A wire network of eight cells at flux 3/10 per square

· 1 2 3
4 5 · 6
7 8 · ·

Equal digits mark the unit squares of one cell, and thin wires follow the cells' outlines. With f = 3/10 flux quanta per square, bound the lowest eigenvalue λ of (−i d/ds − a)², where a is the vector potential along a wire and junctions are Kirchhoff. In a superconductor, λ sets the Little–Parks shift of Tc.

Bounds are rounded outwards (lower ones down, upper ones up). Percentages come from the printed bounds.

From the picture's lower left corner, the junctions are at A(2, 3), B(3, 3), C(1, 2), D(2, 2), E(3, 2), F(4, 2), G(0, 1), H(1, 1), I(2, 1), J(1, 0). A ring of length P whose flux is δ from an integer costs at least (2πδ/P)². Share out each wire's kinetic energy among rings:

cells enclosed | wires | P | flux | level | share | share×level ≥
4 | CG CH GH | 4 | 3/10 | 9π²/400 | 1/4 | 0.055
6 | EF EF′ | 4 | 3/10 | 9π²/400 | 1/2 | 0.111
7 | GH GJ HJ | 4 | 3/10 | 9π²/400 | 1/4 | 0.055
8 | HI HJ IJ | 4 | 3/10 | 9π²/400 | 1/4 | 0.055
1, 2 | AB AC BE CD DE | 6 | 3/5 | 4π²/225 | 1/2 | 0.087
1, 5 | AC AD CH DI HI | 6 | 3/5 | 4π²/225 | 1/4 | 0.043
2, 3 | AB AD BF DE EF | 6 | 3/5 | 4π²/225 | 1/2 | 0.087
3, 6 | BE BF EF′ | 6 | 3/5 | 4π²/225 | 1/2 | 0.087
4, 5 | CD CG DI GH HI | 6 | 3/5 | 4π²/225 | 1/4 | 0.043
4, 7 | CG CH GJ HJ | 6 | 3/5 | 4π²/225 | 1/4 | 0.043
5, 8 | CD CH DI HJ IJ | 6 | 3/5 | 4π²/225 | 1/4 | 0.043
7, 8 | GH GJ HI IJ | 6 | 3/5 | 4π²/225 | 1/4 | 0.043
1, 4, 5, 7, 8 | AC AD CG DI GJ IJ | 10 | 3/2 | π²/100 | 1/4 | 0.024

No wire's shares may exceed 1 in all, and each wire collects share×level from every ring through it. The phase θ is for later.

wire | cells beside it | ℓ | θ = 2πf∫x dy | share used | cost per probability
AB | 2 | 1 | 0 | 1 | 0.087 + 0.087 = 0.174
AC | 1 | 2 | −3π/5 | 1 | 0.087 + 0.043 + 0.024 = 0.154
AD | 1, 2 | 1 | −6π/5 | 1 | 0.043 + 0.087 + 0.024 = 0.154
BE | 2, 3 | 1 | −9π/5 | 1 | 0.087 + 0.087 = 0.174
BF | 3 | 2 | −12π/5 | 1 | 0.087 + 0.087 = 0.174
CD | 1, 5 | 1 | 0 | 1 | 0.087 + 0.043 + 0.043 = 0.173
CG | 4 | 2 | 0 | 1 | 0.055 + 0.043 + 0.043 + 0.024 = 0.165
CH | 4, 5 | 1 | −3π/5 | 1 | 0.055 + 0.043 + 0.043 + 0.043 = 0.184
DE | 2 | 1 | 0 | 1 | 0.087 + 0.087 = 0.174
DI | 5 | 1 | −6π/5 | 1 | 0.043 + 0.043 + 0.043 + 0.024 = 0.153
EF | 3, 6 | 1 | 0 | 1 | 0.111 + 0.087 = 0.198
EF′ | 6 | 3 | 3π/5 | 1 | 0.111 + 0.087 = 0.198
GH | 4, 7 | 1 | 0 | 1 | 0.055 + 0.055 + 0.043 + 0.043 = 0.196
GJ | 7 | 2 | 0 | 1 | 0.055 + 0.043 + 0.043 + 0.024 = 0.165
HI | 5, 8 | 1 | 0 | 1 | 0.055 + 0.043 + 0.043 + 0.043 = 0.184
HJ | 7, 8 | 1 | −3π/5 | 1 | 0.055 + 0.055 + 0.043 + 0.043 = 0.196
IJ | 8 | 2 | −6π/5 | 1 | 0.055 + 0.043 + 0.043 + 0.024 = 0.165

The cheapest wire bounds the whole, so λ ≥ 0.153, set by DI. From above, London's trial state has constant modulus. If its phase winds (0, 0, 0, 0, 1, 0, 0, 0) times around the cells, its loop currents 2πj obey Kirchhoff's equations, with lengths as resistances and winding − flux as the source:

4j₁ − j₂ − j₅ = −3/10
−j₁ + 4j₂ − j₃ = −3/10
−j₂ + 4j₃ − j₆ = −3/10
4j₄ − j₅ − j₇ = −3/10
−j₁ − j₄ + 4j₅ − j₈ = 1 − 3/10
−j₃ + 4j₆ = −3/10
−j₄ + 4j₇ − j₈ = −3/10
−j₅ − j₇ + 4j₈ = −3/10

Thus j ≈ (−0.0772, −0.1278, −0.1341, −0.0731, 0.1192, −0.1085, −0.1115, −0.0731), and Σj×(right side) ≈ 0.2950. Times 4π², over the total length 24, this gives λ ≤ 0.4853. The windings (0, 0, 1, 0, 1, 0, 0, 0) give the next-lowest value, 0.5166.

Solving on each wire gives an exact count. The levels below k² number Σ⌊kℓ/π⌋ plus the negative pivots of the Hermitian matrix with diagonal Σ cot kℓ and off-diagonals −Σexp(iθ)/sin kℓ.

Here every kℓ is below π, so only the pivots count.

k | pivots, A to J | count
0.6361 | 3.02, 2.08, 2.80, 3.10, 1.67, 0.177, 1.34, 1.70, 0.873, 0.0044 | 0
0.6362 | 3.02, 2.08, 2.80, 3.10, 1.67, 0.176, 1.34, 1.69, 0.867, −0.0017 | 1

The count gives 0.40462 ≤ λ ≤ 0.40476. The rings reach 38% of that upper bound, and London's exceeds it by 20%.

The three methods at this and other fields:

flux f | rings' bound, best shares | λ | London's bound | windings
1/20 | 0.00969 | 0.0169 to 0.0170 | 0.0171 | (0, 0, 0, 0, 0, 0, 0, 0)
1/10 | 0.0375 | 0.0669 to 0.0670 | 0.0682 | (0, 0, 0, 0, 0, 0, 0, 0)
1/5 | 0.137 | 0.238 to 0.239 | 0.273 | (0, 0, 0, 0, 0, 0, 0, 0)
3/10 | 0.159 | 0.40462 to 0.40476 | 0.486 | (0, 0, 0, 0, 1, 0, 0, 0)
2/5 | 0.200 | 0.447 to 0.448 | 0.569 | (0, 0, 1, 0, 1, 0, 1, 0)
1/2 | 0.308 | 0.448 to 0.449 | 0.555 | (0, 1, 0, 0, 1, 1, 1, 0)